Weighted clusters for the spin-1/2 XY model on a 1/7-depleted honeycomb lattice, J = (1, 1, 1), Δ = 0

Spins 1/2 sit on an infinite honeycomb lattice with 1/7 of its sites removed. Its 2D cell has twelve sites (A1 to A6, B1 to B6), and B6(−1,0) is B6 shifted by (−1,0) cells. Each cell's 15 bonds form three symmetry classes:
class 1, J₁ = 1: A1–B1, A2–B2, A3–B3, A4–B4, A5–B6(−1,0), A6–B5 (making dimers)
class 2, J₂ = 1: A1–A2, A1–A6, A2–A3, A3–A4, A4–A5, A5–A6 (making hexagons)
class 3, J₃ = 1: B1–B4(1,−1), B2–B6, B3–B5(0,1) (making dimers)
H = Σ J (SˣᵢSˣⱼ + SʸᵢSʸⱼ + Δ SᶻᵢSᶻⱼ) counts each bond once, with Δ = 0 and ħ = 1. Bound the ground-state energy per site, e.

Bounds are rounded outwards (lower ones down, upper ones up). Unless stated otherwise, gaps and percentages come from the printed numbers.

Let t₁, t₂, t₃ be the means of ⟨SˣSˣ + SʸSʸ⟩ over each class and z₁, z₂, z₃ those of ⟨SᶻSᶻ⟩ over each class. Then e = 0.5 t₁ + 0.5 t₂ + 0.25 t₃. One bond splits by its total Sᶻ, with levels −0.5, 0.5, 0. Term by term, e ≥ −(5/4) × 0.5 = −0.6250.

Any state bounds e from above. These repeat a unit along the given cell vectors, perhaps with commuting or disjoint gates on top, so that interval arithmetic can evaluate them on the infinite lattice.
optimized unit | repeated by | e ≤
twelve unentangled spins | (1,0) (0,1) | −0.3125 + 10⁻⁶
twelve spins with 15 commuting gates exp(−iθSᶻSᶻ), one a bond, in local axes | (1,0) (0,1) | −0.3586
two 12-site clusters | (1,0) (1,−2) | −0.3574
one 12-site cluster joined by three 4-site gates | (1,0) (0,1) | −0.3657

For Anderson's cluster bound, spread one cell's total couplings, 6 for t₁, 6 for t₂, 3 for t₃, 0 for z₁, 0 for z₂ and 0 for z₃, over the matching terms in a cluster, to make an operator W. Averaged over its symmetry copies, ⟨W⟩ = 12e in the ground state, so e ≥ λ/12 for its lowest eigenvalue λ. The weights can be tuned, and other terms added with weights that cancel over equivalent places, since neither changes that average. These are six of 50 clusters tried with tuned weights, each the best trade-off of bound and simplicity in its size range, except V, picked as a weaker contrast:
I, B1 with its two neighbours and three further sites: B1, A1, B4(1,−1), A2, A4(1,−1), A6
II, B1 with its two neighbours and five further sites: B1, A1, B4(1,−1), A2, A4(1,−1), A6, B2, A3
III, A1 with its three neighbours and six further sites: A1, A6, B1, A2, B5, A3, B2, A5, B4(1,−1), A4(1,−1)
IV, A1 with its three neighbours and eight further sites: A1, A6, B1, A2, B5, A3, B2, A5, B4(1,−1), A4, B6, A4(1,−1)
V, a dodecagon: A1, A2, B2, B6, A5(1,0), A6(1,0), B5(1,0), B3(1,−1), A3(1,−1), A4(1,−1), B4(1,−1), B1
VI, A1 with its three neighbours and ten further sites: A1, A6, B1, A2, B5, A3, B2, A5, B4(1,−1), A4, B3(0,−1), B6, A4(1,−1), B6(−1,0)

The table has certified lower bounds on e, with the number of free weights in brackets. The gap is from a row's best bound to the best trial state's energy, relative to that energy's magnitude, 0.3657.
cluster | sites | bonds by class | equal weights | tuned weights | added pair terms | added four-site terms | gap | seconds
I | 6 | 2+2+1 | −0.4133 | −0.4006 (4) | −0.4006 (6) | −0.4006 (8) | 9.5% | 0.1
II | 8 | 3+3+1 | −0.4025 | −0.3893 (8) | −0.3869 (16) | not run | 5.8% | 0.2
III | 10 | 4+4+1 | −0.3987 | −0.3846 (12) | −0.3810 (38) | not run | 4.2% | 1
IV | 12 | 4+6+2 | −0.4057 | −0.3817 (18) | −0.3779 (70) | not run | 3.3% | 9
V | 12 | 6+3+3 | −0.4199 | −0.4199 (2) | −0.4199 (4) | not run | 15% | 0.4
VI | 14 | 5+6+3 | −0.3970 | −0.3789 (22) | not run | not run | 3.6% | 17
On IV, tuned weights close 60% of the gap from −0.4057 and added pair terms 9.5%. The 10 sites of III beat the 12 of V by 0.0389.

Number the sites of III from 1 to 10. Each row's terms share its weight evenly.
for | terms | equal weight | mean in a ground state of that W | tuned weight
t₁ | 1–3 | 1.5 | −0.251 | 4.1
t₁ | 2–5 | 1.5 | −0.336 | 0.3
t₁ | 4–7 | 1.5 | −0.336 | 0.3
t₁ | 9–10 | 1.5 | −0.301 | 1.3
t₂ | 1–2 | 1.5 | −0.259 | 2.6
t₂ | 1–4 | 1.5 | −0.259 | 2.6
t₂ | 2–8 | 1.5 | −0.336 | 0.4
t₂ | 4–6 | 1.5 | −0.336 | 0.4
t₃ | 3–9 | 3 | −0.388 | 3
z₁ | 1–3 | 0 | −0.056 | −0.7
z₁ | 2–5 | 0 | −0.095 | 0.5
z₁ | 4–7 | 0 | −0.095 | 0.6
z₁ | 9–10 | 0 | −0.089 | −0.4
z₂ | 1–2 | 0 | −0.048 | −0.3
z₂ | 1–4 | 0 | −0.048 | −0.3
z₂ | 2–8 | 0 | −0.095 | 0.3
z₂ | 4–6 | 0 | −0.095 | 0.3
z₃ | 3–9 | 0 | −0.150 | 0
Equal weights let t₁ be −0.336 on 2–5 but −0.251 on the equivalent 1–3. Tuning gives these two terms the weights 0.30 and 4.1, and both means become −0.302 in a mixture of the tuned W's lowest states. For total Sᶻ = 0, 1, 2, 3, 4, W's lowest levels are −4.6144, −4.5863, −4.4524, −3.9101, −2.6781, and no other sector goes below the least of them. With these rounded weights, interval Cholesky factorization proves W ≥ −4.6145, so e ≥ −0.3846.

That optimum still tells apart operators that the lattice makes equivalent. Added terms equalize the sets (a), (b) and (c) in turn, each the best of up to four tried, using six of the 26 further free weights.
set | added terms | mean just before its turn | weight
(a) | SˣSˣ + SʸSʸ on 1–5 | 0.216 | 0.207
(a) | SˣSˣ + SʸSʸ on 3–4 | 0.221 | −1.068
(a) | SˣSˣ + SʸSʸ on 6–7 | 0.256 | 0.861
(b) | Sᶻ₁Sᶻ₅ | −0.006 | 0.368
(b) | Sᶻ₃Sᶻ₄ | −0.011 | −0.712
(b) | Sᶻ₆Sᶻ₇ | 0.026 | 0.344
(c) | SˣSˣ + SʸSʸ on 1–7 | 0.221 | 0.039
(c) | SˣSˣ + SʸSʸ on 2–3 | 0.221 | −0.595
(c) | SˣSˣ + SʸSʸ on 5–8 | 0.254 | 0.556
The 18 earlier weights are now 2.731, 0.929, 1.409, 0.931, 1.31, 2.084, 1.087, 1.519, 3, 0.237, −0.084, −0.139, −0.014, 0.865, 0.055, −0.474, −0.446, 0. With this rounding, W ≥ −4.5875, so e ≥ −0.3823, a gain of 0.0023. With unrounded weights, the three steps bring 53%, 29% and 18% of the gain. The table's −0.3810 comes from a separate certificate, with all 38 free weights tuned to seven decimals.

The best lower bound is the table's entry for IV with added pair terms, whose certificate isn't printed. So −0.3779 ≤ e ≤ −0.3657, which is 0.0532 to 0.0654 below the unentangled state's −0.3125. Quantum Monte Carlo on 768 sites at temperature 1/40 gives an uncertified −0.3684 ± 0.0001, 78% of the way from the lower bound to the upper.
uncertified mean | optimum of cluster IV | best trial state | difference × coefficient in e
t₁ | −0.2963 | −0.2863 | 0.0050
t₂ | −0.2850 | −0.2753 | 0.0049
t₃ | −0.3488 | −0.3399 | 0.0022
z₁ | −0.0755 | −0.0699 | 0.0000
z₂ | −0.0634 | −0.0564 | 0.0000
z₃ | −0.1143 | −0.1080 | 0.0000
The last column adds up to 0.0121, which differs from cluster IV's gap of 0.0122 owing to rounding.

Retuning cluster IV, without added terms, at other values of Δ gives these bounds, beside some of its uncertified means:
Δ | e ≥ | z₁ | z₂ | z₃
−0.6 | −0.3316 | −0.05 | −0.04 | −0.07
−0.4 | −0.3458 | −0.06 | −0.05 | −0.09
−0.2 | −0.3626 | −0.07 | −0.06 | −0.10
0.2 | −0.4032 | −0.09 | −0.07 | −0.13
0.4 | −0.4270 | −0.10 | −0.08 | −0.14
0.8 | −0.4828 | −0.12 | −0.11 | −0.16
Used as a trial state at another Δ, the original ground state has energy e + (0.5 z₁ + 0.5 z₂ + 0.25 z₃)(Δ), which can't be below that row's bound. Since e ≤ −0.3657, Δ = 0.8 gives 0.5 z₁ + 0.5 z₂ + 0.25 z₃ ≥ (−0.4828 + 0.3657)/0.8 ≥ −0.147 and Δ = −0.6 gives 0.5 z₁ + 0.5 z₂ + 0.25 z₃ ≤ (−0.3316 + 0.3657)/(−0.6) ≤ −0.056.